Density-matrix bounds for HNOH as it twists about N–O, (5e, 5o)

The model geometry is planar Cs, with these bond lengths in Å: N–O 1.34; N–H1 1.03; O–H2 0.97. Angles: H1–N–O 101°, H2–O–N 105°. Dihedral: H1–N–O–H2 180°. From there the two halves turn rigidly about N–O, until the dihedral H1–N–O–H2 is θ = 0°, 30°, 60°, 90°, 120°, 150° and 180°. At each point H is the Coulomb Hamiltonian of 5 electrons in the 5 natural orbitals of a doublet CASSCF/cc-pVDZ solution, with 6 inner orbitals kept full. This finite model is defined by its integrals in double precision, and its lower bounds say nothing about the continuum.

Orbitals at 180° (main atomic weights):
1: σ(N–H1); N 2p 54%, H1 1s 35%
2: σ(N–O); O 2p 53%, N 2p 40%
3: N 2pπ
4: σ*(N–O); N 2p 39%, O 2p 31%
5: σ*(N–H1); H1 1s 53%, N 2p 35%

E(θ) is H's lowest doublet eigenvalue, in millihartree (mEh) from −130.391 hartree. The correlation energy will mean its depth below Φ, the high-spin determinant of these orbitals with most weight in that state. How do the lower bounds hold up along this path, and what do they prove about its shape?

Energy bounds are rounded outwards (lower ones down, upper ones up). The gaps and percentages that follow come from the printed numbers.

⟨H⟩ is linear in the one- and two-electron density matrices (the moments), so its minimum under conditions that every state obeys is a lower bound, here certified in interval arithmetic. The minimizing moments are called the optimum. With annihilators a, occupations n = a†a and their total N, ⟨B†B⟩ ≥ 0 for any linear combination B of monomials aa (D), a†a† (Q) or a†a (G). For aaa (T1) or a†aa (T2), the three-electron terms cancel in ⟨B†B + BB†⟩ ≥ 0. With S_z = S = 1/2, the sum rules are ⟨X(N↑ − 3)⟩ = ⟨X(N↓ − 2)⟩ = ⟨XS₊⟩ = 0 for X = 1 or a†a.

Full CI gives the trial state Ψ, which is numerically exact, so the gaps below are the lower bounds' own slack.
θ | natural occupations | weight of Φ | correlation energy | E ≤
0° | 1.98 1.97 1.00 0.03 0.02 | 0.97 | 52.3 | −38.920
30° | 1.98 1.97 1.00 0.03 0.02 | 0.97 | 52.4 | −38.186
60° | 1.98 1.97 1.00 0.03 0.02 | 0.97 | 52.8 | −35.272
90° | 1.98 1.97 1.00 0.03 0.02 | 0.97 | 53.1 | −33.817
120° | 1.98 1.97 1.00 0.03 0.02 | 0.97 | 52.7 | −39.790
150° | 1.98 1.97 1.00 0.03 0.02 | 0.97 | 52.3 | −48.303
180° | 1.98 1.97 1.00 0.03 0.02 | 0.97 | 52.1 | −51.938

Lower bounds, with each gap as a share of the correlation energy:
θ | DQ | DQG | DQG+T1 | DQG+T1+T2
0° | −102.5 (122%) | −40.471 (3.0%) | −39.062 (0.27%) | −38.931 (0.021%)
30° | −101.9 (122%) | −39.759 (3.0%) | −38.329 (0.27%) | −38.198 (0.023%)
60° | −99.2 (121%) | −36.880 (3.0%) | −35.417 (0.27%) | −35.286 (0.027%)
90° | −97.9 (121%) | −35.435 (3.0%) | −33.964 (0.28%) | −33.833 (0.030%)
120° | −103.5 (121%) | −41.423 (3.1%) | −39.936 (0.28%) | −39.807 (0.032%)
150° | −111.7 (121%) | −49.929 (3.1%) | −48.447 (0.28%) | −48.319 (0.031%)
180° | −115.3 (122%) | −53.552 (3.1%) | −52.081 (0.27%) | −51.955 (0.033%)
mean seconds | 0.2 | 0.3 | 0.5 | 2.3

Next is the DQG optimum, uncertified. An eigenvalue is the least value of a condition's mean square over B with coefficients of norm 1 (– if above −10⁻⁵).
θ | DQG gap | largest difference from Ψ's occupations | T1 eigenvalue | T2 eigenvalue | gap closed by T1
0° | 1.551 | 0.0020 | −0.0019 | −0.0033 | 91%
30° | 1.573 | 0.0020 | −0.0019 | −0.0033 | 91%
60° | 1.608 | 0.0019 | −0.0020 | −0.0033 | 91%
90° | 1.618 | 0.0020 | −0.0020 | −0.0034 | 91%
120° | 1.633 | 0.0019 | −0.0020 | −0.0034 | 91%
150° | 1.626 | 0.0019 | −0.0020 | −0.0034 | 91%
180° | 1.614 | 0.0019 | −0.0020 | −0.0034 | 91%

At 90°, Ψ has the leading weights |22100⟩ 0.972, |20120⟩ 0.0091, |02102⟩ 0.0060 (digits are occupations of that point's natural orbitals, in order). The DQG optimum violates T2, for example on orbitals 1 [σ(N–H1)], 2 [σ(N–O)], 3 [N 2p] and 5 [σ*(N–H1)]. Take B₁ = a†₃↓a₃↑a₁↑, B₂ = a†₁↓a₅↑a₂↑ and B₃ = a†₁↓a₅↑a₁↑, with {B₁†, B₂} = 0 (braces are anticommutators).
rounded mean of | Ψ | DQG
{B₁†, B₁} = n₁↑n₃↑(1−n₃↓) + (1−n₁↑)(1−n₃↑)n₃↓ = n₃↓ + n₁↑n₃↑ − n₁↑n₃↓ − n₃↑n₃↓ | 0.98615 | 0.98635
{B₂†, B₂} = (1−n₁↓)n₂↑n₅↑ + n₁↓(1−n₂↑)(1−n₅↑) | 0.01809 | 0.01632
{B₃†, B₃} = n₁↑(1−n₁↓)n₅↑ + (1−n₁↑)n₁↓(1−n₅↑) | 0.00299 | 0.00272
{B₁†, B₃} = −[n₁↑ + (1−n₁↑)]a†₁↓a†₃↑a₅↑a₃↓ = −a†₁↓a†₃↑a₅↑a₃↓ | −0.02775 | −0.02804
{B₂†, B₃} = [(1−n₁↓)n₅↑ − n₁↓(1−n₅↑)]a†₂↑a₁↑ = −(n₁↓ − n₅↑)a†₂↑a₁↑ | 0.00592 | 0.00639
For B = B₁ − 9B₂ + 23B₃, the last column gives ⟨B†B + BB†⟩ = 0.98635 + 81×0.01632 + 529×0.00272 − 46×0.02804 − 414×0.00639 = −0.18815, against 0.30577 in Ψ. Alone, this 3×3 block, the better of two tried, gives E ≥ −35.417, closing 1.1% of the gap.

At 120°, where the DQG gap is largest in mEh, Ψ has the leading weights |22100⟩ 0.972, |20120⟩ 0.0097, |02102⟩ 0.0066. The DQG optimum violates T1, for example on orbitals 1 [σ(N–H1)], 2 [σ(N–O)], 4 [σ*(N–O)] and 5 [σ*(N–H1)]. Take B₁ = a₅↓a₅↑a₂↑, B₂ = a₅↓a₄↑a₁↑ and B₃ = a₅↓a₄↑a₂↑.
rounded mean of | Ψ | DQG
{B₁†, B₁} = n₂↑n₅↑n₅↓ + (1−n₂↑)(1−n₅↑)(1−n₅↓) = 1 − n₂↑ − n₅↑ − n₅↓ + n₂↑n₅↑ + n₂↑n₅↓ + n₅↑n₅↓ | 0.0180 | 0.0169
{B₂†, B₂} = n₁↑n₄↑n₅↓ + (1−n₁↑)(1−n₄↑)(1−n₅↓) | 0.0024 | 0.0025
{B₃†, B₃} = n₂↑n₄↑n₅↓ + (1−n₂↑)(1−n₄↑)(1−n₅↓) | 0.0020 | 0.0017
{B₁†, B₂} = [n₅↓ + (1−n₅↓)]a†₂↑a†₅↑a₄↑a₁↑ = a†₂↑a†₅↑a₄↑a₁↑ | −0.0038 | −0.0050
{B₁†, B₃} = [n₂↑n₅↓ − (1−n₂↑)(1−n₅↓)]a†₅↑a₄↑ = −(1 − n₂↑ − n₅↓)a†₅↑a₄↑ | −0.0059 | −0.0058
{B₂†, B₃} = [n₄↑n₅↓ − (1−n₄↑)(1−n₅↓)]a†₁↑a₂↑ = −(1 − n₄↑ − n₅↓)a†₁↑a₂↑ | 0.0010 | 0.0004
For B = B₁ + B₂ + 2B₃, the last column gives ⟨B†B + BB†⟩ = 0.0169 + 0.0025 + 4×0.0017 − 2×0.0050 − 4×0.0058 + 4×0.0004 = −0.0054, against 0.0012 in Ψ. Alone, this 3×3 block gives E ≥ −41.392, closing 1.9% of the gap.

That optimum also violates T2, for example on orbitals 1 [σ(N–H1)], 2 [σ(N–O)], 4 [σ*(N–O)] and 5 [σ*(N–H1)]. Take B₁ = a†₄↑a₅↓a₂↓, B₂ = a†₄↑a₄↓a₁↓ and B₃ = a†₄↑a₄↓a₂↓.
rounded mean of | Ψ | DQG
{B₁†, B₁} = n₂↓(1−n₄↑)n₅↓ + (1−n₂↓)n₄↑(1−n₅↓) = n₄↑ − n₂↓n₄↑ + n₂↓n₅↓ − n₄↑n₅↓ | 0.01858 | 0.01787
{B₂†, B₂} = n₁↓(1−n₄↑)n₄↓ + (1−n₁↓)n₄↑(1−n₄↓) | 0.00279 | 0.00281
{B₃†, B₃} = n₂↓(1−n₄↑)n₄↓ + (1−n₂↓)n₄↑(1−n₄↓) | 0.00269 | 0.00194
{B₁†, B₂} = [(1−n₄↑) + n₄↑]a†₂↓a†₅↓a₄↓a₁↓ = a†₂↓a†₅↓a₄↓a₁↓ | −0.00373 | −0.00488
{B₁†, B₃} = [n₂↓(1−n₄↑) − (1−n₂↓)n₄↑]a†₅↓a₄↓ = (n₂↓ − n₄↑)a†₅↓a₄↓ | −0.00597 | −0.00570
{B₂†, B₃} = [(1−n₄↑)n₄↓ − n₄↑(1−n₄↓)]a†₁↓a₂↓ = −(n₄↑ − n₄↓)a†₁↓a₂↓ | 0.00055 | 0.00033
For B = B₁ + B₂ + 2B₃, the last column gives ⟨B†B + BB†⟩ = 0.01787 + 0.00281 + 4×0.00194 − 2×0.00488 − 4×0.00570 + 4×0.00033 = −0.00280, against 0.00299 in Ψ. Alone, this 3×3 block gives E ≥ −41.410, closing 0.8% of the gap.

At 180°, Ψ has the leading weights |22100⟩ 0.973, |20120⟩ 0.010, |02102⟩ 0.0069. The DQG optimum violates T1, for example on orbitals 1 [σ(N–H1)], 2 [σ(N–O)], 4 [σ*(N–O)] and 5 [σ*(N–H1)]. Take B₁ = a₅↓a₅↑a₂↓, B₂ = a₅↑a₄↓a₁↓ and B₃ = a₅↑a₄↓a₂↓.
rounded mean of | Ψ | DQG
{B₁†, B₁} = n₂↓n₅↑n₅↓ + (1−n₂↓)(1−n₅↑)(1−n₅↓) = 1 − n₂↓ − n₅↑ − n₅↓ + n₂↓n₅↑ + n₂↓n₅↓ + n₅↑n₅↓ | 0.0186 | 0.0170
{B₂†, B₂} = n₁↓n₄↓n₅↑ + (1−n₁↓)(1−n₄↓)(1−n₅↑) | 0.0028 | 0.0027
{B₃†, B₃} = n₂↓n₄↓n₅↑ + (1−n₂↓)(1−n₄↓)(1−n₅↑) | 0.0023 | 0.0015
{B₁†, B₂} = −[n₅↑ + (1−n₅↑)]a†₂↓a†₅↓a₄↓a₁↓ = −a†₂↓a†₅↓a₄↓a₁↓ | −0.0040 | −0.0051
{B₁†, B₃} = −[n₂↓n₅↑ − (1−n₂↓)(1−n₅↑)]a†₅↓a₄↓ = (1 − n₂↓ − n₅↑)a†₅↓a₄↓ | −0.0057 | −0.0056
{B₂†, B₃} = [n₄↓n₅↑ − (1−n₄↓)(1−n₅↑)]a†₁↓a₂↓ = −(1 − n₄↓ − n₅↑)a†₁↓a₂↓ | 0.0006 | 0.0000
For B = B₁ + B₂ + 2B₃, the last column gives ⟨B†B + BB†⟩ = 0.0170 + 0.0027 + 4×0.0015 − 2×0.0051 − 4×0.0056 + 4×0.0000 = −0.0069, against 0.0022 in Ψ. Alone, this 3×3 block gives E ≥ −53.509, closing 2.7% of the gap.

That optimum also violates T2, for example on orbitals 1 [σ(N–H1)], 2 [σ(N–O)], 4 [σ*(N–O)] and 5 [σ*(N–H1)]. Take B₁ = a†₄↑a₅↓a₂↓, B₂ = a†₄↑a₄↓a₁↓ and B₃ = a†₄↑a₄↓a₂↓.
rounded mean of | Ψ | DQG
{B₁†, B₁} = n₂↓(1−n₄↑)n₅↓ + (1−n₂↓)n₄↑(1−n₅↓) = n₄↑ − n₂↓n₄↑ + n₂↓n₅↓ − n₄↑n₅↓ | 0.0187 | 0.0180
{B₂†, B₂} = n₁↓(1−n₄↑)n₄↓ + (1−n₁↓)n₄↑(1−n₄↓) | 0.0027 | 0.0027
{B₃†, B₃} = n₂↓(1−n₄↑)n₄↓ + (1−n₂↓)n₄↑(1−n₄↓) | 0.0024 | 0.0017
{B₁†, B₂} = [(1−n₄↑) + n₄↑]a†₂↓a†₅↓a₄↓a₁↓ = a†₂↓a†₅↓a₄↓a₁↓ | 0.0040 | 0.0051
{B₁†, B₃} = [n₂↓(1−n₄↑) − (1−n₂↓)n₄↑]a†₅↓a₄↓ = (n₂↓ − n₄↑)a†₅↓a₄↓ | 0.0058 | 0.0055
{B₂†, B₃} = [(1−n₄↑)n₄↓ − n₄↑(1−n₄↓)]a†₁↓a₂↓ = −(n₄↑ − n₄↓)a†₁↓a₂↓ | 0.0006 | 0.0003
For B = B₁ − B₂ − 2B₃, the last column gives ⟨B†B + BB†⟩ = 0.0180 + 0.0027 + 4×0.0017 − 2×0.0051 − 4×0.0055 + 4×0.0003 = −0.0035, against 0.0022 in Ψ. Alone, this 3×3 block gives E ≥ −53.527, closing 1.5% of the gap.

One point's lower bound and another's upper bound enclose E(90°) − E(180°), which the trial energies put at 18.121.
conditions | at least | at most | width over that
DQG | −35.435 − (−51.938) = 16.503 | −33.817 − (−53.552) = 19.735 | 18%
DQG+T1 | −33.964 − (−51.938) = 17.974 | −33.817 − (−52.081) = 18.264 | 1.6%
DQG+T1+T2 | −33.833 − (−51.938) = 18.105 | −33.817 − (−51.955) = 18.138 | 0.18%
DQG proves that 180° is the lowest of these points in this orbital space, whereas DQ cannot rule out 0°, 30°, 60°, 90°, 120° or 150°.